The order of the low levels of CH₃⁷⁺ (line with spacings R, 2R/3 and R, R = 1 bohr)

Two electrons move in the continuum around fixed nuclei: C, H(1), H(2) and H(3) lie on a line in that order, with spacings R, 2R/3 and R, where R = 1. In atomic units Ĥ = h₁ + h₂ + 1/r₁₂, with h = −∇²/2 − 6/r_C − 1/r_H(1) − 1/r_H(2) − 1/r_H(3). Energies omit the nuclear repulsion, 1/0.6667 + 1/1 + 6/1 + 1/1.6667 + 6/1.6667 + 6/2.6667 ≈ 14.950. The point group is C∞v, of whose rotations about the z axis only multiples of 45° are used to sort the states. Levels are numbered 1¹Σ⁺, 2¹Σ⁺, … in each sector. How much of their order can be proved?

Bounds are rounded outwards (lower ones down, upper ones up). Gaps come from the printed numbers.

The states of h below −2.54 are counted by the eigenvalues above 1 of its Birman–Schwinger kernel. Expanding that in 1540 Sturmians, with a bound on the rest, shows that eigenvalue number 19 is at most 0.965, so there are only 18: 8×σ + 4×π + δ. Gaussian orbitals |i⟩ approximate those, and 6×σ + 3×π + δ more allow for correlation. Bounds on their residuals prove h ≥ Σ eᵢ|i⟩⟨i| − 2.54(1 − P), where P projects on all 32. These are the main ones used below, with their radius about the centre of charge, their mean inverse distance from each kind of centre (which shows where they sit) and their e:

orbital | √⟨r²⟩ | ⟨1/r_C⟩ | ⟨1/r_H(1)⟩ | ⟨1/r_H(2)⟩ | ⟨1/r_H(3)⟩ | e
1σ | 0.654 | 6.00 | 1.01 | 0.60 | 0.38 | −19.987
2σ | 0.756 | 1.36 | 1.89 | 1.09 | 0.53 | −7.540
1π | 1.00 | 1.53 | 0.92 | 0.60 | 0.38 | −6.338
3σ | 1.34 | 1.56 | 0.67 | 0.47 | 0.32 | −5.935
4σ | 1.3 | 0.91 | 1.14 | 1.56 | 0.90 | −5.121
2π | 1.5 | 0.78 | 0.89 | 0.80 | 0.53 | −3.955
5σ | 1.8 | 0.70 | 0.97 | 0.73 | 0.65 | −3.765
1δ | 1.6 | 0.75 | 0.66 | 0.53 | 0.37 | −3.451
6σ | 2.0 | 0.68 | 0.71 | 0.76 | 1.06 | −3.279

Without repulsion a configuration has its bare energy, the sum of its e. A state with an electron outside P is only known to lie above −19.987 − 2.54 = −22.527, a ceiling on every bound from these orbitals. Bazley's projection restores part of the repulsion: by Cauchy–Schwarz, 1/r₁₂ is at least the operator that is (Q r₁₂ Q)⁻¹ on a set Q of configurations and 0 elsewhere, so that replacement lowers every level. Here Q holds all 1024 products, and the true Ĥ in the same space gives upper bounds (33 s). Each gap is relative to the level's distance below the one-electron ion at −19.979.

level | leading configuration (uncertified) | its bare energy | lower | upper | gap
1¹Σ⁺ | (1σ)² 99% | −19.987 − 19.987 = −39.974 | −36.647 | −36.357 | 1.8%
1³Σ⁺ | 1σ 2σ 97% | −19.987 − 7.540 = −27.527 | −26.422 | −26.403 | 0.30%
2¹Σ⁺ | 1σ 2σ 95% | −19.987 − 7.540 = −27.527 | −26.318 | −26.276 | 0.67%
1³Π | 1σ 1π 97% | −19.987 − 6.338 = −26.325 | −25.029 | −25.006 | 0.46%
1¹Π | 1σ 1π 95% | −19.987 − 6.338 = −26.325 | −24.913 | −24.865 | 0.98%
2³Σ⁺ | 1σ 3σ 97% | −19.987 − 5.935 = −25.922 | −24.734 | −24.714 | 0.42%
3¹Σ⁺ | 1σ 3σ 95% | −19.987 − 5.935 = −25.922 | −24.578 | −24.524 | 1.2%
3³Σ⁺ | 1σ 4σ 93% | −19.987 − 5.121 = −25.108 | −24.337 | −24.314 | 0.53%
4¹Σ⁺ | 1σ 4σ 90% | −19.987 − 5.121 = −25.108 | −24.272 | −24.228 | 1.0%
2³Π | 1σ 2π 96% | −19.987 − 3.955 = −23.942 | −23.234 | −23.198 | 1.1%
2¹Π | 1σ 2π 94% | −19.987 − 3.955 = −23.942 | −23.212 | −23.168 | 1.4%
4³Σ⁺ | 1σ 5σ 96% | −19.987 − 3.765 = −23.752 | −23.100 | −23.062 | 1.2%
5¹Σ⁺ | 1σ 5σ 95% | −19.987 − 3.765 = −23.752 | −23.091 | −23.049 | 1.4%
1³Δ | 1σ 1δ over 99% | −19.987 − 3.451 = −23.438 | −22.754 | −22.694 | 2.2%
1¹Δ | 1σ 1δ over 99% | −19.987 − 3.451 = −23.438 | −22.752 | −22.691 | 2.2%
5³Σ⁺ | 1σ 6σ 96% | −19.987 − 3.279 = −23.266 | −22.690 | −22.642 | 1.8%

The same calculation puts every other level at −22.639 or above, so exactly 5·1 + 3·2 + 5·3 + 3·6 = 44 states lie lower, counting each level's spin and spatial degeneracy. The proved order is 1¹Σ⁺ < 1³Σ⁺ < 2¹Σ⁺ < 1³Π < 1¹Π < 2³Σ⁺ < 3¹Σ⁺ < 3³Σ⁺ < 4¹Σ⁺ < {2³Π, 2¹Π} < {4³Σ⁺, 5¹Σ⁺} < {1³Δ, 1¹Δ} < 5³Σ⁺, with overlapping enclosures in braces.

Separate Temple–Lehmann bounds with correlated Gaussians narrow 1¹Σ⁺ to [−36.3676178, −36.3676025], 1³Σ⁺ to [−26.405485, −26.404995] and 1³Π to [−25.008905, −25.008123].

Where one configuration makes up at least half of both a triplet and a singlet of the same symmetry, the best of these enclosures test Hund's rule. The means are those of the pure configuration in each spin:

configuration | levels | ⟨r₁₂⟩ | ⟨1/r₁₂⟩ | singlet − triplet | lower level
1σ 2σ | 1³Σ⁺, 2¹Σ⁺ | 1.01, 0.986 | 1.18, 1.36 | [0.086995, 0.129485] | triplet
1σ 1π | 1³Π, 1¹Π | 0.876, 0.829 | 1.38, 1.59 | [0.095123, 0.143905] | triplet
1σ 3σ | 2³Σ⁺, 3¹Σ⁺ | 0.955, 0.927 | 1.25, 1.51 | [0.136, 0.210] | triplet
1σ 4σ | 3³Σ⁺, 4¹Σ⁺ | 1.64, 1.62 | 0.803, 0.903 | [0.042, 0.109] | triplet
1σ 2π | 2³Π, 2¹Π | 1.61, 1.60 | 0.756, 0.789 | [−0.014, 0.066] | undecided
1σ 5σ | 4³Σ⁺, 5¹Σ⁺ | 1.82, 1.82 | 0.690, 0.702 | [−0.029, 0.051] | undecided
1σ 1δ | 1³Δ, 1¹Δ | 1.56, 1.56 | 0.746, 0.751 | [−0.058, 0.063] | undecided